The 1sσ level of FO¹⁶⁺ at R = 0.5 bohr

An electron in ℝ³ has H = −½Δ − 9/r_A − 8/r_B in atomic units, with A and B fixed 0.5 apart. In ξ = (r_A+r_B)/0.5 and η = (r_B−r_A)/0.5, 1sσ has axial angular momentum m = 0, no node in ξ and no node in η. We enclose the 1sσ eigenvalue E.

Bounds are rounded outwards (lower ones down, upper ones up). Gaps and percentages come from the printed numbers, unless stated otherwise.

At R = 0 the level is the 1s state of charge 17, at −289/2. At large R, 1sσ becomes A's n = 1 parabolic state with n₁ = 0, n₂ = 0, at −81/2. The multipole series −81/2 − 8/R estimates −56.5, without proof.

With E = −8p², 2r_Ar_B(H−E) splits into
X = −∂(ξ²−1)∂ + p²(ξ²−1) − 8.5ξ on ξ > 1 and Y = −∂(1−η²)∂ + p²(1−η²) − 0.5η on |η| < 1.
Let α be X's lowest eigenvalue, and β Y's lowest. Both grow with p, and they cancel at the p of 1sσ. So any p and λ with α ≥ λ ≥ −β prove E ≥ −8p², and the reverse inequalities prove the reverse.

For a lower bound take p = 2.69 and λ = −3.75, and put ν = 8.5/2p = 425/269 and x = 5.38(ξ−1). Expand in Laguerre functions, f = e^(−x/2) Σ cₖLₖ(x). X is the diagonal 10.76(k+1/2) − ν(ν−1) − 8.5, plus D†D with D = x d/dx + x/2 − 156/269. D†D is a sum of squares that link neighbouring k. Dropping the squares that reach k ≥ 2 can only lower X + 3.75. It leaves a diagonal tail ≥ 21.2 and this form, exact in the proof and rounded here:
−0.2862c₀² + 10.47c₁² + (0.5799c₀ + c₁)².
Gaussian elimination, here and below on the exact form, gives the pivots 0.0501 (c₀), 4.76 (c₁). Each negative one counts an eigenvalue under λ, and with no negative pivot, α ≥ −3.75.

On series Σ (2l+1)uₗPₗ(η) of Legendre polynomials, Y − 3.75 has the form Σ [(2l+1)(l²+l−4.25)uₗ² + 0.5(l+1)(uₗ−uₗ₊₁)² + 7.2361(l+1)(l+2)(uₗ−uₗ₊₂)²/(2l+3)]. Dropping the squares that reach l ≥ 6 leaves a tail ≥ 37.75 and this symmetric 6×6 band matrix:
l | diagonal | to l+1 | to l+2 | pivot
0 | 1.074 | −0.5 | −4.824 | 1.07
1 | 3.433 | −1 | −8.683 | 3.20
2 | 28.48 | −1.5 | −12.40 | 3.52
3 | 82.51 | −2 | −16.08 | 28.8
4 | 158.7 | −2.5 | – | 64.0
5 | 301.8 | – | – | 284
With no negative pivot, β ≥ 3.75 and E ≥ −8(2.69)² ≥ −57.89.

For an upper bound keep every square, but set the coefficients with k ≥ 2 or l ≥ 6 to zero, which can only raise α and β. At p = 2.67, λ = −3.75 and ν = 425/267, X + 3.75 gives
−0.3519c₀² + 10.33c₁² + (0.5918c₀ + c₁)² + (−0.4082c₁)²,
which is about −0.0017 at (c₀, c₁) = (1, 0), so α < −3.75. Y − 3.75 gives Σ [(2l+1)(l²+l−4.25)uₗ² + 0.5(l+1)(uₗ−uₗ₊₁)² + 7.1289(l+1)(l+2)(uₗ−uₗ₊₂)²/(2l+3)], which is about −0.95 at (u₀, u₁, u₂, u₃, u₄, u₅) = (27, 8, 5, 1, 0, 0). So β < 3.75 and E < −57.03.

Keeping N Laguerre and L Legendre terms, and tuning p, gives these bounds on E. The spreads are the distances between the two bounds on α, and on β, at the true p.
N | L | α spread | β spread | lower | upper | gap/(−E) | time
0 | 0 | – | – | −161 | none | – | 6 ms
2 | 2 | 0.0004 | 5 | −146 | −51 | 165% | 7 ms
2 | 4 | 0.0004 | 0.4 | −62.3 | −57.3 | 8.7% | 6 ms
2 | 6 | 0.0004 | 0.003 | −57.554 | −57.524 | 0.052% | 7 ms
3 | 8 | 5×10⁻⁶ | 5×10⁻⁶ | −57.526395 | −57.526304 | 0.00016% | 5 ms
4 | 10 | 1×10⁻⁷ | 3×10⁻⁹ | −57.5263152 | −57.5263139 | 2.3×10⁻⁶% | 6 ms
The first row, with no squares, solves 2p + 4.25/p − 18.0625/p² = 9. With long cuts but one whole group of squares omitted, the bound is −146 without p²(1−η²) (154% too low), −60.4 without 0.5(1−η) (5.0% too low) and −60.1 without D†D (4.5% too low). The estimate −56.5 was 1.8% too high.

Uncertified, the eigenfunctions of X and Y for 1sσ have ⟨ξ⟩ = 1.206, ⟨ξ²⟩ = 1.497, ⟨η⟩ = 0.587 and ⟨η²⟩ = 0.601. So ⟨1/r_A⟩ = 4(1.206 + 0.587)/(1.497 − 0.601) = 8.00, ⟨1/r_B⟩ = 4(1.206 − 0.587)/(1.497 − 0.601) = 2.76. Their unrounded values give ⟨−½Δ⟩ = 36.7 and, by the virial theorem, dE/dR = 42.

Changing B's charge at R = 0.5, cuts that reach a gap of 0.01% before rounding give:
Z_B | p | N | L | E
0 | 2.3 | 1 | 7 | [−40.501, −40.499]
2 | 2.4 | 2 | 7 | [−44.527, −44.524]
4 | 2.5 | 2 | 7 | [−48.621, −48.616]
6 | 2.6 | 2 | 7 | [−52.838, −52.831]
8 | 2.7 | 2 | 7 | [−57.531, −57.525]